Charge transfer with five strictly correlated electrons on 9 sites of a Lieb lattice

A finite lattice model has five electrons, at most one per site. The sites are A (2,0), B (0,1), C (1,1), D (2,1), E (0,2), F (2,2), G (1,3), H (2,3), J (2,4):

      A
  B C D
  E   F
    G H
      J

The gate-screened pair energy 120(1/r − 1/√(r² + 36)) is rounded to w = 100, 65, 41, 35, 24, 22, 20, 16, 13 at squared distances r² = 1, 2, 4, 5, 8, 9, 10, 13, 16. For 0 ≤ x ≤ 1 the mean occupations are ρ = A 0.8, B 0.4, C 0.75, D 0.95, E 0.35, F 1 − x, G 0.35, H 0.4, J x. A plan is a mixture of configurations (lists of occupied sites) with these means, and V(x) is the least mean repulsion of any plan.

The pair energies are
   B   C   D   E   F  G   H   J
A 35  65 100  24  41 20  22  13
B    100  41 100  35 35  24  16
C        100  65  65 41  35  20
D             35 100 35  41  22
E                 41 65  35  24
F                    65 100  41
G                       100  65
H                           100

Lower bounds. For a potential u on the sites, let c be the least of repulsion minus summed u over the 126 configurations. Averaging over a plan gives V(x) ≥ c + Σ u_i ρ_i(x), a line of slope u_J − u_F. Each u below is optimal at the stated x, and a configuration that attains c is in brackets.
1. At x = 0, u = (123, 100, 225, 247, 76, 218, 72, 104, 0) has c = 507 − 760 = −253 (ABDFG) and Σuρ = 853.2 − 218x, so V ≥ 600.2 − 218x.
2. At x = 1, u = (45, 31, 130, 119, 9, 50, 22, 54, 0) has c = 382 − 217 = 165 (ABDGJ) and Σuρ = 341.4 − 50x, so V ≥ 506.4 − 50x.
3. Lines 1 and 2 cross at x ≈ 0.56, where u = (63, 53, 159, 177, 26, 132, 63, 78, 0) has c = 507 − 488 = 19 (ABDFG) and Σuρ = 553.35 − 132x, so V ≥ 572.35 − 132x.
4. Lines 1 and 3 cross at x ≈ 0.32, where u = (82, 55, 180, 199, 28, 170, 65, 97, 0) has c = 507 − 571 = −64 (ABDFG) and Σuρ = 653 − 170x, so V ≥ 589 − 170x.
5. Lines 2 and 3 cross at x ≈ 0.80, where u = (45, 31, 130, 153, 9, 84, 22, 54, 0) has c = 444 − 313 = 131 (ABDFJ) and Σuρ = 407.7 − 84x, so V ≥ 538.7 − 84x.
6. Lines 1 and 4 cross at x ≈ 0.23, where u = (123, 96, 221, 240, 69, 211, 65, 97, 0) has c = 507 − 735 = −228 (ABDFG) and Σuρ = 827.25 − 211x, so V ≥ 599.25 − 211x.
7. Lines 3 and 4 cross at x ≈ 0.44, where u = (80, 53, 176, 194, 26, 149, 63, 78, 0) has c = 507 − 539 = −32 (ABDFG) and Σuρ = 612.85 − 149x, so V ≥ 580.85 − 149x.
8. Lines 3 and 5 cross at x ≈ 0.70, where u = (47, 41, 140, 161, 17, 109, 47, 71, 0) has c = 444 − 358 = 86 (ABDFJ) and Σuρ = 471.75 − 109x, so V ≥ 557.75 − 109x.
9. Lines 1 and 6 cross at x ≈ 0.14, where u = (123, 100, 225, 244, 73, 215, 69, 101, 0) has c = 507 − 751 = −244 (ABDFG) and Σuρ = 844.05 − 215x, so V ≥ 600.05 − 215x.
10. Lines 4 and 7 cross at x ≈ 0.39, where u = (80, 53, 176, 194, 26, 165, 63, 94, 0) has c = 507 − 555 = −48 (ABDFG) and Σuρ = 635.25 − 165x, so V ≥ 587.25 − 165x.
11. Lines 3 and 8 cross at x ≈ 0.63, where u = (50, 40, 146, 164, 13, 119, 50, 78, 0) has c = 444 − 373 = 71 (ABDFJ) and Σuρ = 493.55 − 119x, so V ≥ 564.55 − 119x.
12. Lines 5 and 8 cross at x ≈ 0.76, where u = (45, 37, 136, 159, 15, 90, 28, 54, 0) has c = 444 − 331 = 113 (ABDFJ) and Σuρ = 430.5 − 90x, so V ≥ 543.5 − 90x.
13. Lines 8 and 11 cross at x = 0.68, where u = (50, 44, 146, 164, 17, 115, 50, 74, 0) has c = 444 − 373 = 71 (ABDFJ) and Σuρ = 490.95 − 115x, so V ≥ 561.95 − 115x.

Upper bounds. At both ends, and wherever the highest line changes, a plan attains it:
x = 0: 0.25 ACDEF + 0.25 ACDFG + 0.15 ABDFH + 0.15 BCDFH + 0.1 ABDFG + 0.05 ACEFH + 0.05 CDEFH costs 0.25·636 + 0.25·632 + 0.15·539 + 0.15·641 + 0.1·507 + 0.05·493 + 0.05·617 = 600.2.
Lines 1 and 9, x = 0.15/3 = 0.05: 0.25 ACDFG + 0.2 ACDEF + 0.15 ABDFH + 0.15 BCDFH + 0.1 ABDFG + 0.05 ACDEH + 0.05 ACEFH + 0.05 CDEFJ costs 0.25·632 + 0.2·636 + 0.15·539 + 0.15·641 + 0.1·507 + 0.05·522 + 0.05·493 + 0.05·513 = 589.3.
Lines 9 and 6, x = 0.8/4 = 0.2: 0.25 ACDFG + 0.2 ACDEH + 0.15 ABDFH + 0.15 BCDFJ + 0.1 ABDFG + 0.05 ACDEF + 0.05 ACEFH + 0.05 CDEFJ costs 0.25·632 + 0.2·522 + 0.15·539 + 0.15·540 + 0.1·507 + 0.05·636 + 0.05·493 + 0.05·513 = 557.05.
Lines 6 and 4, x = 10.25/41 = 0.25: 0.25 ACDEH + 0.2 ACDFG + 0.15 ABDFG + 0.15 BCDFJ + 0.1 ABDFH + 0.05 ACDFJ + 0.05 ACEFH + 0.05 CDEFJ costs 0.25·522 + 0.2·632 + 0.15·507 + 0.15·540 + 0.1·539 + 0.05·567 + 0.05·493 + 0.05·513 = 546.5.
Lines 4 and 10, x = 1.75/5 = 0.35: 0.25 ABDFG + 0.25 ACDEH + 0.15 ACDFJ + 0.15 BCDFJ + 0.1 ACDGH + 0.05 ACEFH + 0.05 CDEFJ costs 0.25·507 + 0.25·522 + 0.15·567 + 0.15·540 + 0.1·559 + 0.05·493 + 0.05·513 = 529.5.
Lines 10 and 7, x = 6.4/16 = 0.4: 0.3 ACDEH + 0.2 ABDFG + 0.15 BCDFJ + 0.1 ACDFJ + 0.1 ACDGH + 0.05 ABDFJ + 0.05 ACFGJ + 0.05 CDEFJ costs 0.3·522 + 0.2·507 + 0.15·540 + 0.1·567 + 0.1·559 + 0.05·444 + 0.05·436 + 0.05·513 = 521.25.
Lines 7 and 3, x = 8.5/17 = 0.5: 0.3 ACDEH + 0.15 ABDFJ + 0.15 BCDFJ + 0.1 ABDFG + 0.1 ACDGH + 0.1 ACDGJ + 0.05 ACFGJ + 0.05 CDEFJ costs 0.3·522 + 0.15·444 + 0.15·540 + 0.1·507 + 0.1·559 + 0.1·481 + 0.05·436 + 0.05·513 = 506.35.
Lines 3 and 11, x = 7.8/13 = 0.6: 0.3 ACDEH + 0.2 ACDGJ + 0.15 ABDFJ + 0.15 BCDFJ + 0.1 ABDGH + 0.05 ACFGJ + 0.05 CDEFJ costs 0.3·522 + 0.2·481 + 0.15·444 + 0.15·540 + 0.1·453 + 0.05·436 + 0.05·513 = 493.15.
Lines 11 and 13, x = 2.6/4 = 0.65: 0.25 ACDEH + 0.25 ACDGJ + 0.15 ABDFJ + 0.1 ABDGH + 0.1 BCDFJ + 0.05 ACEFJ + 0.05 BCDHJ + 0.05 CDEFJ costs 0.25·522 + 0.25·481 + 0.15·444 + 0.1·453 + 0.1·540 + 0.05·399 + 0.05·499 + 0.05·513 = 487.2.
Lines 13 and 8, x = 4.2/6 = 0.7: 0.25 ACDEH + 0.25 ACDGJ + 0.2 ABDFJ + 0.1 BCDHJ + 0.05 ABDGH + 0.05 ACEFJ + 0.05 BCDGJ + 0.05 CDEFJ costs 0.25·522 + 0.25·481 + 0.2·444 + 0.1·499 + 0.05·453 + 0.05·399 + 0.05·475 + 0.05·513 = 481.45.
Lines 8 and 12, x = 14.25/19 = 0.75: 0.25 ACDEH + 0.25 ACDGJ + 0.15 ABDFJ + 0.15 BCDHJ + 0.1 ABDGJ + 0.05 ACEFJ + 0.05 CDEFJ costs 0.25·522 + 0.25·481 + 0.15·444 + 0.15·499 + 0.1·382 + 0.05·399 + 0.05·513 = 476.
Lines 12 and 5, x = 4.8/6 = 0.8: 0.25 ACDGJ + 0.2 ACDEH + 0.15 ABDFJ + 0.15 BCDHJ + 0.1 ABDGJ + 0.05 ACDEJ + 0.05 ACEFJ + 0.05 CDEHJ costs 0.25·481 + 0.2·522 + 0.15·444 + 0.15·499 + 0.1·382 + 0.05·468 + 0.05·399 + 0.05·477 = 471.5.
Lines 5 and 2, x = 32.3/34 = 0.95: 0.25 ACDGJ + 0.2 ACDEJ + 0.15 ABDHJ + 0.15 BCDHJ + 0.1 ABDGJ + 0.05 ACDEH + 0.05 ACEFJ + 0.05 CDEHJ costs 0.25·481 + 0.2·468 + 0.15·414 + 0.15·499 + 0.1·382 + 0.05·522 + 0.05·399 + 0.05·477 = 458.9.
x = 1: 0.25 ACDEJ + 0.25 ACDGJ + 0.15 ABDHJ + 0.15 BCDHJ + 0.1 ABDGJ + 0.05 ACEHJ + 0.05 CDEHJ costs 0.25·468 + 0.25·481 + 0.15·414 + 0.15·499 + 0.1·382 + 0.05·403 + 0.05·477 = 456.4.
Mixing neighbouring plans attains it in between, so V is exact throughout. Its greatest sag below its end-to-end chord is 21.95, and relative to that the largest gap was 92% with 2 lines, 23% with 3 or 4, 6.9% with 5 to 7, 2.1% with 8 to 10, 1.0% with 11 and 0.55% with 12.

At a kink two potentials are optimal, so their difference stops a combination of counts n from fluctuating:
x | slope | in every optimal plan
0.05 | −218 → −215 | n(ABCJ) = 2
0.2 | −215 → −211 | n(AJ) = 1
0.25 | −211 → −170 | n(GHJ) = 1
0.35 | −170 → −165 | 2n(J) − n(H) − 2n(C) − 3n(DF) = −6, and also n(DFH) = 2
0.4 | −165 → −149 | n(FH) = 1
0.5 | −149 → −132 | n(ACDF) = 3
0.6 | −132 → −119 | n(HJ) = 1
0.65 | −119 → −115 | n(BE) − n(FH) = 0
0.7 | −115 → −109 | n(EJ) − n(CF) = 0
0.75 | −109 → −90 | 2n(J) − 2n(BC) − 15n(H) − 17n(FG) = −17, and also n(FGH) = 1
0.8 | −90 → −84 | n(AHJ) = 2
0.95 | −84 → −50 | n(DF) = 1
For any bias b between −211 and −170, V(x) − bx is least at x = 0.25.